Conserved strings in an Ising model with transverse fields on some sites on a tree of six sites

Each site has a spin ½ with Pauli matrices X, Y, Z, and a string is a product of these. Find the lowest eigenvalue E₀, and the next, of
  (a) H = 3Z₁Z₂ + 2Z₂Z₃ + Z₃Z₄ + Z₃Z₅ + Z₃Z₆ − X₁
  (b) H = −2Z₁Z₂ − 3Z₂Z₃ − 2Z₃Z₄ − 2Z₃Z₅ − 2Z₃Z₆ − 2X₅
  (c) H = 2Z₁Z₂ + Z₂Z₃ + 2Z₃Z₄ + 2Z₃Z₅ + 2Z₃Z₆ − 2X₁ − 3X₄

Lower bounds are rounded down.

(a) A sum Σ aP of mutually anticommuting strings squares to Σ a², so it is at least −√(Σ a²). Splitting the terms into such groups,
  −X₁ + 3Z₁Z₂ ≥ −√(1 + 9) = −√10
  2Z₂Z₃ + Z₃Z₄ + Z₃Z₅ + Z₃Z₆ ≥ −5 (term by term)
and E₀ ≥ −5 − √10 ≥ −8.1623.

The independent strings q₁ = Z₂Z₃, q₂ = Z₃Z₄, q₃ = Z₃Z₅ and q₄ = Z₃Z₆ commute with each other and with every term, so each can be set to ±1. Since Z₂Z₃ = q₁, Z₃Z₄ = q₂, Z₃Z₅ = q₃, Z₃Z₆ = q₄,
  H = 2q₁ + q₂ + q₃ + q₄ + 3Z₁Z₂ − X₁.
Here Z₁Z₂ and X₁ anticommute. In a sector their sum is traceless, and gives a square root with either sign.

Each row is a sector. Its lowest level is the constant, if any, minus the length of each vector of coefficients.
q₁ q₂ q₃ q₄ | constant | coefficients of Z₁Z₂, X₁ | lowest level
+ + + + | 5 | (3, −1) | 5 − √10 ≈ 1.838
+ + + − | 3 | (3, −1) | 3 − √10 ≈ −0.162
+ + − + | 3 | (3, −1) | 3 − √10 ≈ −0.162
+ + − − | 1 | (3, −1) | 1 − √10 ≈ −2.162
+ − + + | 3 | (3, −1) | 3 − √10 ≈ −0.162
+ − + − | 1 | (3, −1) | 1 − √10 ≈ −2.162
+ − − + | 1 | (3, −1) | 1 − √10 ≈ −2.162
+ − − − | −1 | (3, −1) | −1 − √10 ≈ −4.162
− + + + | 1 | (3, −1) | 1 − √10 ≈ −2.162
− + + − | −1 | (3, −1) | −1 − √10 ≈ −4.162
− + − + | −1 | (3, −1) | −1 − √10 ≈ −4.162
− + − − | −3 | (3, −1) | −3 − √10 ≈ −6.162
− − + + | −1 | (3, −1) | −1 − √10 ≈ −4.162
− − + − | −3 | (3, −1) | −3 − √10 ≈ −6.162
− − − + | −3 | (3, −1) | −3 − √10 ≈ −6.162
− − − − | −5 | (3, −1) | −5 − √10 ≈ −8.162

Each choice of the q's and of the roots' signs holds two states. So E₀ = −5 − √10 ≈ −8.1623, with two states. The next level is −3 − √10, and the gap is 2. The first bound was already exact.

(b) Grouping the terms,
  −2X₅ − 2Z₃Z₅ ≥ −√(4 + 4) = −2√2
  −2Z₁Z₂ − 3Z₂Z₃ − 2Z₃Z₄ − 2Z₃Z₆ ≥ −9 (term by term)
and E₀ ≥ −9 − 2√2 ≥ −11.8285.

The independent strings q₁ = Z₁Z₂, q₂ = Z₂Z₃, q₃ = Z₃Z₄ and q₄ = Z₃Z₆ commute with each other and with every term, so each can be set to ±1. Since Z₁Z₂ = q₁, Z₂Z₃ = q₂, Z₃Z₄ = q₃, Z₃Z₆ = q₄,
  H = −2q₁ − 3q₂ − 2q₃ − 2q₄ − 2Z₃Z₅ − 2X₅.
Here Z₃Z₅ and X₅ anticommute. In a sector their sum is traceless, and gives a square root with either sign.

q₁ q₂ q₃ q₄ | constant | coefficients of Z₃Z₅, X₅ | lowest level
+ + + + | −9 | (−2, −2) | −9 − 2√2 ≈ −11.828
+ + + − | −5 | (−2, −2) | −5 − 2√2 ≈ −7.828
+ + − + | −5 | (−2, −2) | −5 − 2√2 ≈ −7.828
+ + − − | −1 | (−2, −2) | −1 − 2√2 ≈ −3.828
+ − + + | −3 | (−2, −2) | −3 − 2√2 ≈ −5.828
+ − + − | 1 | (−2, −2) | 1 − 2√2 ≈ −1.828
+ − − + | 1 | (−2, −2) | 1 − 2√2 ≈ −1.828
+ − − − | 5 | (−2, −2) | 5 − 2√2 ≈ 2.172
− + + + | −5 | (−2, −2) | −5 − 2√2 ≈ −7.828
− + + − | −1 | (−2, −2) | −1 − 2√2 ≈ −3.828
− + − + | −1 | (−2, −2) | −1 − 2√2 ≈ −3.828
− + − − | 3 | (−2, −2) | 3 − 2√2 ≈ 0.172
− − + + | 1 | (−2, −2) | 1 − 2√2 ≈ −1.828
− − + − | 5 | (−2, −2) | 5 − 2√2 ≈ 2.172
− − − + | 5 | (−2, −2) | 5 − 2√2 ≈ 2.172
− − − − | 9 | (−2, −2) | 9 − 2√2 ≈ 6.172

Each choice of the q's and of the roots' signs holds two states. So E₀ = −9 − 2√2 ≈ −11.8284, with two states. The next level is −5 − 2√2, and the gap is 4. The first bound was already exact.

(c) Grouping the terms,
  −2X₁ + 2Z₁Z₂ ≥ −√(4 + 4) = −2√2
  −3X₄ + 2Z₃Z₄ ≥ −√(9 + 4) = −√13
  Z₂Z₃ + 2Z₃Z₅ + 2Z₃Z₆ ≥ −5 (term by term)
and E₀ ≥ −5 − 2√2 − √13 ≥ −11.4340.

The independent strings q₁ = Z₂Z₃, q₂ = Z₃Z₅ and q₃ = Z₃Z₆ commute with each other and with every term, so each can be set to ±1. Since Z₂Z₃ = q₁, Z₃Z₅ = q₂, Z₃Z₆ = q₃,
  H = q₁ + 2q₂ + 2q₃ + 2Z₁Z₂ − 2X₁ + 2Z₃Z₄ − 3X₄.
Here Z₁Z₂ and X₁ anticommute, and Z₃Z₄ and X₄ anticommute, while the two groups commute. In a sector both groups and their product are traceless, so each gives a square root with either sign.

q₁ q₂ q₃ | constant | coefficients of Z₁Z₂, X₁ | coefficients of Z₃Z₄, X₄ | lowest level
+ + + | 5 | (2, −2) | (2, −3) | 5 − 2√2 − √13 ≈ −1.434
+ + − | 1 | (2, −2) | (2, −3) | 1 − 2√2 − √13 ≈ −5.434
+ − + | 1 | (2, −2) | (2, −3) | 1 − 2√2 − √13 ≈ −5.434
+ − − | −3 | (2, −2) | (2, −3) | −3 − 2√2 − √13 ≈ −9.434
− + + | 3 | (2, −2) | (2, −3) | 3 − 2√2 − √13 ≈ −3.434
− + − | −1 | (2, −2) | (2, −3) | −1 − 2√2 − √13 ≈ −7.434
− − + | −1 | (2, −2) | (2, −3) | −1 − 2√2 − √13 ≈ −7.434
− − − | −5 | (2, −2) | (2, −3) | −5 − 2√2 − √13 ≈ −11.434

Each choice of the q's and of the roots' signs holds two states. So E₀ = −5 − 2√2 − √13 ≈ −11.4340, with two states. The next level is −3 − 2√2 − √13, and the gap is 2. The first bound was already exact.